Is there a bond in the 4fσu state of an electron and the charges 1.3 and 1.3?

An electron in ℝ³ has H = −½Δ − 1.3/r_A − 1.3/r_B in atomic units, with A and B fixed R apart. In ξ = (r_A+r_B)/R and η = (r_B−r_A)/R, the level that becomes 4f in the united atom, 4fσu, has axial angular momentum m = 0, no node in ξ and 3 nodes in η. With its energy E(R), does W = E + 1.69/R have a well, or dip under its limit at infinite R?

Bounds are rounded outwards (lower ones down, upper ones up), with distances after "good to" rounded up. The percentage and the limit on t come from the printed numbers, and are rounded down.

At large R, 4fσu becomes the antisymmetric pair of n = 2 parabolic states with n₁ = 0, n₂ = 1, at −169/800. There W ≈ −0.2113 + 39/(100R) − 3/R² − 60/(13R³) (uncertified), which repels at long range through the charges 1.3 and 0.3 of the fragments.

With E = −2p²/R², 2r_Ar_B(H−E) is the sum of X = −∂(ξ²−1)∂ + p²(ξ²−1) − 2.6Rξ on ξ > 1 and Y = −∂(1−η²)∂ + p²(1−η²) on |η| < 1. X's lowest eigenvalue α and Y's fourth β grow with p and cancel at the level, so 4fσu lies above a trial energy exactly when α + β > 0 there. On Laguerre and Legendre series, X and Y are diagonal plus a sum of squares. Dropping the squares beyond a cut gives exact floors under α and β, and zeroing the coefficients beyond it gives ceilings. At R = 19, cuts at N Laguerre and L Legendre terms of the right parity give:
N | L | W ≥ | W ≤ | above −169/800?
2 | 3 | −0.2576 | −0.1894 | undecided
2 | 4 | −0.2049 | −0.1986 | yes
2 | 5 | −0.1995 | −0.1991 | yes
3 | 6 | −0.1993 | −0.1992 | yes

By the virial theorem the product RE falls as R grows, with slope −⟨−½Δ⟩. So a floor under E at R keeps W ≥ −169/800 inwards as far as (RE + 1.69)/(−169/800). From R = 20:
E(20) ≥ −0.285, so RW ≥ 20×(−0.285) + 1.69 = −4.01, good to 19.
E(19) ≥ −0.289, so RW ≥ 19×(−0.289) + 1.69 = −3.801, good to 18.
E(18) ≥ −0.293, so RW ≥ 18×(−0.293) + 1.69 = −3.584, good to 17.
E(17) ≥ −0.298, so RW ≥ 17×(−0.298) + 1.69 = −3.376, good to 16.
E(16) ≥ −0.303, so RW ≥ 16×(−0.303) + 1.69 = −3.158, good to 15.
E(15) ≥ −0.308, so RW ≥ 15×(−0.308) + 1.69 = −2.93, good to 13.9.
E(13.9) ≥ −0.313, so RW ≥ 13.9×(−0.313) + 1.69 = −2.6607, good to 12.6.
E(12.6) ≥ −0.32, so RW ≥ 12.6×(−0.32) + 1.69 = −2.342, good to 11.1.
E(11.1) ≥ −0.325, so RW ≥ 11.1×(−0.325) + 1.69 = −1.9175, good to 9.1.
E(9.1) ≥ −0.325, so RW ≥ 9.1×(−0.325) + 1.69 = −1.2675, good to 6.
E(6) ≥ −0.28, so RW ≥ 6×(−0.28) + 1.69 = 0.01, which isn't negative.
These 11 steps (70 ms) prove W ≥ −169/800 for all R ≤ 20. They exclude neither a well above −169/800 nor one beyond 20. The 0.39/R alone would allow steps of 0.39/(169/800) ≈ 1.85; the first is 1, and the shortest but the last 1.

At R = 19, E ≤ −0.28815 lies at least 0.0769 under −169/800, which is at least 86.4% of the repulsion 1.69/19. Multiplying both charges by t and dividing R by t multiplies E by t² and the repulsion by t³, so 4fσu would dip under its limit for t < 0.864.